Three-index conditions on a few orbitals: bismuthine (BiH₃) with Bi–H at 3.1 Å, (8e, 7o)

The model geometry is C3v, with these bond lengths in Å: each Bi–H 1.80. Angle: H1–Bi–H2 90°. From there Bi–H1, Bi–H2 and Bi–H3 are set to 3.1 Å, the pieces moving rigidly. H is the Coulomb Hamiltonian of 8 electrons in the 7 natural orbitals of a ¹A′ CASSCF/def2-SVP (core potential on Bi) solution, with 9 inner orbitals (6 a′, 3 a″) kept full. This finite model is defined by its integrals in double precision, and its lower bounds say nothing about the continuum.

Orbitals (Cs labels; main atomic weights):
1 (a′): Bi 6s
2 (a′): σ(Bi–H); H 1s 50%, Bi 6p 49%
3 (a′): σ(Bi–H1); Bi 6p 48%, H1 1s 34%
4 (a″): σ(Bi–H2, Bi–H3); H2/H3 1s 51%, Bi 6p 48%
5 (a′): σ*(Bi–H1); Bi 6p 51%, H1 1s 32%
6 (a″): σ*(Bi–H2, Bi–H3); Bi 6p 51%, H2/H3 1s 48%
7 (a′): σ*(Bi–H); Bi 6p 50%, H 1s 48%

The determinant Φ with occupations |2222000⟩ lies at −214.8662 hartree. E is H's lowest singlet eigenvalue, in millihartree (mEh) from there, and −E will be called the correlation energy. On which orbitals must T1 and T2′ be imposed to mend the DQG lower bound?

Energy bounds are rounded outwards (lower ones down, upper ones up). The gaps and percentages that follow come from the printed numbers.

⟨H⟩ is linear in the one- and two-electron density matrices (the moments), so its minimum under conditions that every state obeys is a lower bound, here certified in interval arithmetic. The minimizing moments are called the optimum. With annihilators a, occupations n = a†a and their total N, ⟨B†B⟩ ≥ 0 for any linear combination B of monomials aa (D), a†a† (Q) or a†a (G). For aaa (T1) or a†aa (T2), the three-electron terms cancel in ⟨B†B + BB†⟩ ≥ 0. T2′ is ⟨B†B + CC†⟩ ≥ 0, where C is of type a†aa and B adds single annihilators to it. The moments are spin-invariant, and obey the sum rules ⟨X(N − 8)⟩ = ⟨XS_z⟩ = 0 for X = 1 or a†a.

Full CI (260 ¹A′ functions) gives a state Ψ with the leading weights |2222000⟩ 0.410, |2112101⟩ 0.086, |2121011⟩ 0.086, |2220020⟩ 0.065, |2202200⟩ 0.065, |2211110⟩ 0.058 and occupations 1.998, 1.511, 1.508, 1.508, 0.493, 0.493, 0.488. With such a weight, Φ may lie well above the Hartree–Fock determinant, which would make relative gaps look smaller. Ψ proves E ≤ −247.128 and is numerically exact, so a lower bound's gap to that is its own slack. DQG gives E ≥ −256.62 in 0.08 s, a gap of 9.492 mEh, or 3.8% of the correlation energy.

Restricted to k orbitals, T1 and T2′ are matrices with one row for each operator, or k(2k² − k + 1) spin-adapted rows. The DQG optimum, with (uncertified) occupations 1.995, 1.523, 1.518, 1.518, 0.484, 0.484, 0.479, violates them by over 10⁻⁵ on 6 of the 21 pairs, 29 of the 35 triples and 35 of the 35 quadruples of orbitals. An eigenvalue is the least value of a condition's mean square over B with coefficients of norm 1. Each line below adds the conditions on one of the most violated sets to DQG, or on all sets of a size at once, as separate matrices.
orbitals | rows | lowest eigenvalue | E ≥ | DQG gap closed
{1,7} | 14 | −0.00047 | −256.61 | 0.1%
{1,3} | 14 | −0.00036 | −256.62 | 0%
{2,5,7} | 48 | −0.035 | −256.03 | 6.2%
{2,3,7} | 48 | −0.034 | −255.99 | 6.6%
{3,5,7} | 48 | −0.028 | −255.75 | 9.2%
{2,3,5,7} | 116 | −0.068 | −254.96 | 17%
{2,4,6,7} | 116 | −0.042 | −256.17 | 4.7%
{4,5,6,7} | 116 | −0.039 | −255.14 | 16%
{2,3,4,6} | 116 | −0.038 | −255.09 | 16%
all pairs | 294 | – | −256.61 | 0.1%
all triples | 1680 | – | −254.95 | 18%
all quadruples | 4060 | – | −251.92 | 50%

Now grow the best of those quadruples, 2 [σ(Bi–H)], 3 [σ(Bi–H1)], 5 [σ*(Bi–H1)] and 7 [σ*(Bi–H)], by adding each time the orbital that exposes the lowest eigenvalue. The DQG optimum violates T1 on the set. Take B₁ = a₇↓a₇↑a₃↑ and B₂ = a₅↓a₅↑a₃↑ (braces are anticommutators).
rounded mean of | Ψ | DQG
{B₁†, B₁} = n₃↑n₇↑n₇↓ + (1−n₃↑)(1−n₇↑)(1−n₇↓) = 1 − n₃↑ − n₇↑ − n₇↓ + n₃↑n₇↑ + n₃↑n₇↓ + n₇↑n₇↓ | 0.194 | 0.188
{B₂†, B₂} = n₃↑n₅↑n₅↓ + (1−n₃↑)(1−n₅↑)(1−n₅↓) | 0.020 | 0.001
{B₁†, B₂} = [n₃↑ + (1−n₃↑)]a†₇↑a†₇↓a₅↓a₅↑ = a†₇↑a†₇↓a₅↓a₅↑ | 0.038 | 0.055
In the last column the cross term's size exceeds the Cauchy–Schwarz limit √(0.188×0.001) = 0.014. For B = B₁ − 3B₂, ⟨B†B + BB†⟩ = 0.188 + 9×0.001 − 6×0.055 = −0.133, against 0.146 in Ψ.
The DQG optimum violates T2′ on the set. Take B₁ = a†₅↓a₇↑a₃↓, B₂ = a†₇↓a₅↓a₃↑ and B₃ = a†₇↓a₅↑a₃↓, with {B₁†, B₂} = 0.
rounded mean of | Ψ | DQG
{B₁†, B₁} = n₃↓(1−n₅↓)n₇↑ + (1−n₃↓)n₅↓(1−n₇↑) = n₅↓ − n₃↓n₅↓ + n₃↓n₇↑ − n₅↓n₇↑ | 0.230 | 0.220
{B₂†, B₂} = n₃↑n₅↓(1−n₇↓) + (1−n₃↑)(1−n₅↓)n₇↓ | 0.071 | 0.050
{B₃†, B₃} = n₃↓n₅↑(1−n₇↓) + (1−n₃↓)(1−n₅↑)n₇↓ | 0.038 | 0.011
{B₁†, B₃} = −[n₃↓ + (1−n₃↓)]a†₇↑a†₇↓a₅↓a₅↑ = −a†₇↑a†₇↓a₅↓a₅↑ | −0.038 | −0.055
{B₂†, B₃} = [(1−n₇↓) + n₇↓]a†₃↑a†₅↓a₅↑a₃↓ = a†₃↑a†₅↓a₅↑a₃↓ | 0.026 | 0.028
For B = B₁ − B₂ + 3B₃, the last column gives ⟨B†B + BB†⟩ = 0.220 + 0.050 + 9×0.011 − 6×0.055 − 6×0.028 = −0.129, against 0.259 in Ψ. With 116 rows on {2,3,5,7} (0.1 s), E ≥ −254.96: 17% of the DQG gap is closed.

Adding orbital 1, 4 or 6 would expose an eigenvalue of −0.0046, −0.045 or −0.048, so 6 [σ*(Bi–H2, Bi–H3)] is next. The previous optimum violates T1 on the enlarged set. Take B₁ = a₆↓a₆↑a₂↑, B₂ = a₇↑a₅↓a₃↑ and B₃ = a₇↓a₇↑a₂↑, with {B₁†, B₂} = 0.
rounded mean of | Ψ | optimum
{B₁†, B₁} = n₂↑n₆↑n₆↓ + (1−n₂↑)(1−n₆↑)(1−n₆↓) = 1 − n₂↑ − n₆↑ − n₆↓ + n₂↑n₆↑ + n₂↑n₆↓ + n₆↑n₆↓ | 0.212 | 0.204
{B₂†, B₂} = n₃↑n₅↓n₇↑ + (1−n₃↑)(1−n₅↓)(1−n₇↑) | 0.057 | 0.058
{B₃†, B₃} = n₂↑n₇↑n₇↓ + (1−n₂↑)(1−n₇↑)(1−n₇↓) | 0.027 | 0.018
{B₁†, B₃} = [n₂↑ + (1−n₂↑)]a†₆↑a†₆↓a₇↓a₇↑ = a†₆↑a†₆↓a₇↓a₇↑ | 0.038 | 0.058
{B₂†, B₃} = −[n₇↑ + (1−n₇↑)]a†₃↑a†₅↓a₇↓a₂↑ = −a†₃↑a†₅↓a₇↓a₂↑ | 0.022 | 0.026
For B = B₁ + B₂ − 3B₃, the last column gives ⟨B†B + BB†⟩ = 0.204 + 0.058 + 9×0.018 − 6×0.058 − 6×0.026 = −0.080, against 0.152 in Ψ.
The previous optimum violates T2′ on the enlarged set. Take B₁ = a†₇↓a₆↑a₂↓, B₂ = a†₆↓a₅↑a₂↓, B₃ = a†₅↓a₆↑a₂↓ and B₄ = a†₆↓a₇↑a₂↓.
rounded mean of | Ψ | optimum
{B₁†, B₁} = n₂↓n₆↑(1−n₇↓) + (1−n₂↓)(1−n₆↑)n₇↓ = n₇↓ + n₂↓n₆↑ − n₂↓n₇↓ − n₆↑n₇↓ | 0.216 | 0.186
{B₂†, B₂} = n₂↓n₅↑(1−n₆↓) + (1−n₂↓)(1−n₅↑)n₆↓ | 0.177 | 0.175
{B₃†, B₃} = n₂↓(1−n₅↓)n₆↑ + (1−n₂↓)n₅↓(1−n₆↑) | 0.177 | 0.145
{B₄†, B₄} = n₂↓(1−n₆↓)n₇↑ + (1−n₂↓)n₆↓(1−n₇↑) | 0.049 | 0.031
{B₁†, B₂} = −[n₂↓ + (1−n₂↓)]a†₆↑a†₆↓a₇↓a₅↑ = −a†₆↑a†₆↓a₇↓a₅↑ | −0.027 | −0.037
{B₁†, B₃} = −[n₂↓n₆↑ − (1−n₂↓)(1−n₆↑)]a†₅↓a₇↓ = (1 − n₂↓ − n₆↑)a†₅↓a₇↓ | −0.027 | −0.032
{B₁†, B₄} = −[n₂↓ + (1−n₂↓)]a†₆↑a†₆↓a₇↓a₇↑ = −a†₆↑a†₆↓a₇↓a₇↑ | −0.038 | −0.058
{B₂†, B₃} = −[n₂↓ + (1−n₂↓)]a†₅↑a†₅↓a₆↓a₆↑ = −a†₅↑a†₅↓a₆↓a₆↑ | −0.020 | −0.026
{B₂†, B₄} = [n₂↓(1−n₆↓) − (1−n₂↓)n₆↓]a†₅↑a₇↑ = (n₂↓ − n₆↓)a†₅↑a₇↑ | −0.027 | −0.039
{B₃†, B₄} = [n₂↓ + (1−n₂↓)]a†₆↑a†₆↓a₇↑a₅↓ = a†₆↑a†₆↓a₇↑a₅↓ | −0.027 | −0.037
For B = B₁ + B₂ + B₃ + 2B₄, the last column gives ⟨B†B + BB†⟩ = 0.186 + 0.175 + 0.145 + 4×0.031 − 2×0.037 − 2×0.032 − 4×0.058 − 2×0.026 − 4×0.039 − 4×0.037 = −0.096, against 0.250 in Ψ. With 230 rows on {2,3,5,6,7} (0.2 s), E ≥ −252.53: 43% of the DQG gap is closed.

Adding orbital 1 or 4 would expose an eigenvalue of −0.0081 or −0.068, so 4 [σ(Bi–H2, Bi–H3)] is next. The previous optimum violates T1 on the enlarged set. Take B₁ = a₆↑a₃↑a₂↓, B₂ = a₆↑a₂↓a₂↑ and B₃ = a₆↑a₄↓a₄↑.
rounded mean of | Ψ | optimum
{B₁†, B₁} = n₂↓n₃↑n₆↑ + (1−n₂↓)(1−n₃↑)(1−n₆↑) = 1 − n₂↓ − n₃↑ − n₆↑ + n₂↓n₃↑ + n₂↓n₆↑ + n₃↑n₆↑ | 0.192 | 0.182
{B₂†, B₂} = n₂↑n₂↓n₆↑ + (1−n₂↑)(1−n₂↓)(1−n₆↑) | 0.194 | 0.180
{B₃†, B₃} = n₄↑n₄↓n₆↑ + (1−n₄↑)(1−n₄↓)(1−n₆↑) | 0.020 | 0.013
{B₁†, B₂} = −[n₂↓n₆↑ − (1−n₂↓)(1−n₆↑)]a†₃↑a₂↑ = (1 − n₂↓ − n₆↑)a†₃↑a₂↑ | 0.021 | 0.024
{B₁†, B₃} = [n₆↑ + (1−n₆↑)]a†₂↓a†₃↑a₄↓a₄↑ = a†₂↓a†₃↑a₄↓a₄↑ | −0.027 | −0.034
{B₂†, B₃} = [n₆↑ + (1−n₆↑)]a†₂↑a†₂↓a₄↓a₄↑ = a†₂↑a†₂↓a₄↓a₄↑ | 0.038 | 0.051
For B = B₁ − B₂ + 3B₃, the last column gives ⟨B†B + BB†⟩ = 0.182 + 0.180 + 9×0.013 − 2×0.024 − 6×0.034 − 6×0.051 = −0.079, against 0.134 in Ψ.
The previous optimum violates T2′ on the enlarged set. Take B₁ = a†₄↓a₆↑a₃↑, B₂ = a†₄↓a₆↑a₂↑, B₃ = a†₃↓a₆↑a₄↑ and B₄ = a†₂↓a₆↑a₄↑.
rounded mean of | Ψ | optimum
{B₁†, B₁} = n₃↑(1−n₄↓)n₆↑ + (1−n₃↑)n₄↓(1−n₆↑) = n₄↓ − n₃↑n₄↓ + n₃↑n₆↑ − n₄↓n₆↑ | 0.2691 | 0.2694
{B₂†, B₂} = n₂↑(1−n₄↓)n₆↑ + (1−n₂↑)n₄↓(1−n₆↑) | 0.2352 | 0.2284
{B₃†, B₃} = (1−n₃↓)n₄↑n₆↑ + n₃↓(1−n₄↑)(1−n₆↑) | 0.0504 | 0.0410
{B₄†, B₄} = (1−n₂↓)n₄↑n₆↑ + n₂↓(1−n₄↑)(1−n₆↑) | 0.0428 | 0.0318
{B₁†, B₂} = [(1−n₄↓)n₆↑ − n₄↓(1−n₆↑)]a†₃↑a₂↑ = −(n₄↓ − n₆↑)a†₃↑a₂↑ | −0.0471 | −0.0521
{B₁†, B₃} = −[n₆↑ + (1−n₆↑)]a†₃↑a†₃↓a₄↓a₄↑ = −a†₃↑a†₃↓a₄↓a₄↑ | −0.0195 | −0.0226
{B₁†, B₄} = [n₆↑ + (1−n₆↑)]a†₂↓a†₃↑a₄↓a₄↑ = a†₂↓a†₃↑a₄↓a₄↑ | −0.0265 | −0.0337
{B₂†, B₃} = −[n₆↑ + (1−n₆↑)]a†₂↑a†₃↓a₄↓a₄↑ = −a†₂↑a†₃↓a₄↓a₄↑ | −0.0265 | −0.0337
{B₂†, B₄} = −[n₆↑ + (1−n₆↑)]a†₂↑a†₂↓a₄↓a₄↑ = −a†₂↑a†₂↓a₄↓a₄↑ | −0.0384 | −0.0509
{B₃†, B₄} = −[n₄↑n₆↑ − (1−n₄↑)(1−n₆↑)]a†₂↓a₃↓ = (1 − n₄↑ − n₆↑)a†₂↓a₃↓ | −0.0112 | −0.0160
For B = B₁ + B₂ + 2B₃ + 3B₄, the last column gives ⟨B†B + BB†⟩ = 0.2694 + 0.2284 + 4×0.0410 + 9×0.0318 − 2×0.0521 − 4×0.0226 − 6×0.0337 − 4×0.0337 − 6×0.0509 − 12×0.0160 = −0.0810, against 0.2891 in Ψ. With 402 rows on {2,3,4,5,6,7} (0.4 s), E ≥ −249.28: 77% of the DQG gap is closed.

Orbital 1 [Bi 6s] comes last. With 644 rows on {1,2,3,4,5,6,7} (1.1 s), E ≥ −247.483: 96% of the DQG gap is closed, and 0.355 mEh (0.14% of the correlation energy) is left.

Leaving one orbital out loses part of the full gain, from DQG to T1 and T2′ on all orbitals:
orbital | occupation in Ψ | E ≥ | share of the full gain lost
1 [Bi 6s] | 1.998 | −249.28 | 20%
2 [σ(Bi–H)] | 1.511 | −250.49 | 33%
3 [σ(Bi–H1)] | 1.508 | −250.91 | 38%
4 [σ(Bi–H2, Bi–H3)] | 1.508 | −251.40 | 43%
5 [σ*(Bi–H1)] | 0.493 | −251.28 | 42%
6 [σ*(Bi–H2, Bi–H3)] | 0.493 | −251.47 | 44%
7 [σ*(Bi–H)] | 0.488 | −250.84 | 37%

So 6 of the 7 orbitals, with 62% of the rows, bring 80% of what all 7 gain.